A moment bootstrap for the Hubbard model on the lattice of corner-sharing octahedra at n = 1

Spin-½ electrons move on an infinite three-dimensional lattice with sites A, B and C in each cell. Each cell's bonds, with the far end's cell offset in brackets, are A–B, A–C, B–C, A–B(1,0,0), A–C(1,0,0), B–A(0,1,0), B–C(0,1,0), C–A(0,0,1), C–B(0,0,1), A–C(1,0,−1), A–B(1,−1,0), B–C(0,1,−1). Each site has eight bonds.

  H = −Σ_bonds t T_ij + Σ_sites U d_i,

with T_ij = Σ_σ (c†_iσ c_jσ + h.c.), n_i = n_i↑ + n_i↓ and d_i = n_i↑ n_i↓. Here t = 1 and U = 1. There is n = 1 electron per site, and e is the ground-state energy per site. Which families of operators raise the lower bound on e most?

Bounds on e are rounded outwards (lower ones down, upper ones up). Gaps and percentages come from the rounded bounds.

For any operators O_a, the matrix ⟨O_a† O_b⟩ is positive semidefinite. The expectation values (moments) of a ground state averaged over the symmetries of H obey this. So the least energy of all symmetric moments that do, and that have the given density, is a lower bound, which a sum of squares certifies. Sites are named by position, so B100 is site B of cell (1,0,0). The equation of motion
  [c↑(A011), H] = −[c↑(B001) + c↑(C010) + c↑(B011) + c↑(C011) + c↑(B101) + c↑(C110) + c↑(B111) + c↑(C111)] + n↓(A011) c↑(A011)
suggests which O to try.

Positive density matrices on single bonds, kept throughout, give e ≥ −7.7540. At that optimum the amplitudes g = ⟨c†_i↑ c_j↑⟩ around a site have Σg² = 8 × 0.4998² ≈ 1.998, above Pauli's limit ⟨n↑⟩(1 − ⟨n↑⟩) = 0.500 × 0.500 ≈ 0.250. Operators are taken from windows: those of radius 0 and 1, counted in bonds, around the sites A011 B101 C110 A111 B111 C111 hold 6 and 30 sites. Taking as O every c_i and c†_i in the largest window gives −2.4936. That optimum has Σg² = 8 × 0.1566² ≈ 0.196. The site is empty, spin up, spin down or doubly occupied with probabilities 0.013, 0.487, 0.487 and 0.013, for which Cauchy–Schwarz allows 0.487(√0.013 + √0.013)² ≈ 0.025, so no state has these moments. Adding b_iσ = (2n_i,−σ − 1)c_iσ gives −2.2818.

Upper bounds come from trial states. Uncorrelated sites, filled at random so as to minimize just the on-site terms, have energy 0. A Hartree–Fock state with no appreciable local spins and about equal densities on all sites gives e ≤ −1.9625. Separate rods holding 9/16 of the bonds, in matrix-product states of bond dimension 50, give e ≤ −1.3342. A gap is the distance from a lower bound to −1.9625, relative to the energy 1.9625 gained over the uncorrelated sites.

Each round now tries every remaining family and keeps the best. One-site operators fill the window of radius 1, and the others that of radius 0, which has 12 bonds. Here a pair i, j is a bond; l is two bonds from i; ñ_i = n_i − 1; S is the spin. Adjoints and all spin components are included. The 4-site ρ is the density matrix of the sites A011 B101 C110 A111. A ground state also has ⟨[H, O]⟩ = 0, which is tried for number-conserving O of low degree whose equation needs no new moments. Each entry is the rise of the rounded lower bound, in percent of the distance 0.3193 from −2.2818 to the upper bound, and 0 stands for anything under 0.05.
family | new moments at first | round 1 | round 2
{n_i, n_i², S_i, c†_i c_j} | 90 | 0 | 0
{c_i c_i, c_i c_j} | 30 | 0 | 0
ñ_i c_j | 49 | 0.2 | 0.3
S_i c_j | 51 | 0.7 | 0.7
c†_i c_j c_j | 50 | 0 | 0
S_i S_j | 7 | 0 | 0
{c†_i b_j, b†_i b_j} | 54 | 0 | 0
S_i b_j | 51 | 0 | 0.1
ñ_i b_j | 49 | 0 | 0
S_i c_l | 16 | 0.9 | kept
4-site ρ | 261 | 0 | 0
⟨[H, O]⟩ = 0 | 0 | no equations | no equations

In the ladder each row adds to those above it. The last columns are some uncertified means at one optimum. Sums and limits use their unrounded values.
added | moments | largest matrix | seconds for this solve alone | lower bound | gap | d_i | T_ij | S_i·S_j | Σg² | its Cauchy–Schwarz limit
bonds only | 10 | 4 | <0.1 | −7.7540 | 295% | 0.242 | 1.999 | −0.387 | 1.998 | 0.250
c_i | 22 | 30 | <0.1 | −2.4936 | 27% | 0.013 | 0.627 | −0.731 | 0.196 | 0.025
b_i | 48 | 60 | 0.1 | −2.2818 | 16% | 0.206 | 0.622 | −0.133 | 0.193 | 0.242
S_i c_l | 64 | 66 | 0.1 | −2.2790 | 16% | 0.212 | 0.623 | −0.147 | 0.194 | 0.244
S_i c_j | 112 | 90 | 0.3 | −2.2769 | 16% | 0.215 | 0.623 | −0.044 | 0.194 | 0.245
all the others at once | 677 | 186 | 5 | −2.2754 | 16% | 0.221 | 0.624 | −0.041 | 0.195 | 0.247
A spin with eight neighbours has Σ_j S_i·S_j ≥ −2.5. In the row 'c_i', a site holds a spin with probability 0.974, which allows −2.435, yet the sum is −5.849. The later rows respect this to 0.01.

From the bound −2.2769 after round 2, leaving out c_i costs 2.2958; b_i costs 0.1869; S_i c_l costs 0.0027; S_i c_j costs 0.0021.

The gap 0.3129 of the best bound splits among the terms of H by the difference of their uncertified means:
term | coefficient per site | mean in the bound | in the best trial state | part of the gap
d_i | 1 | 0.221 | 0.250 | 0.029
T_ij | −4 | 0.624 | 0.553 | 0.284

Result: −2.2754 ≤ e ≤ −1.9625, a gap of 16%.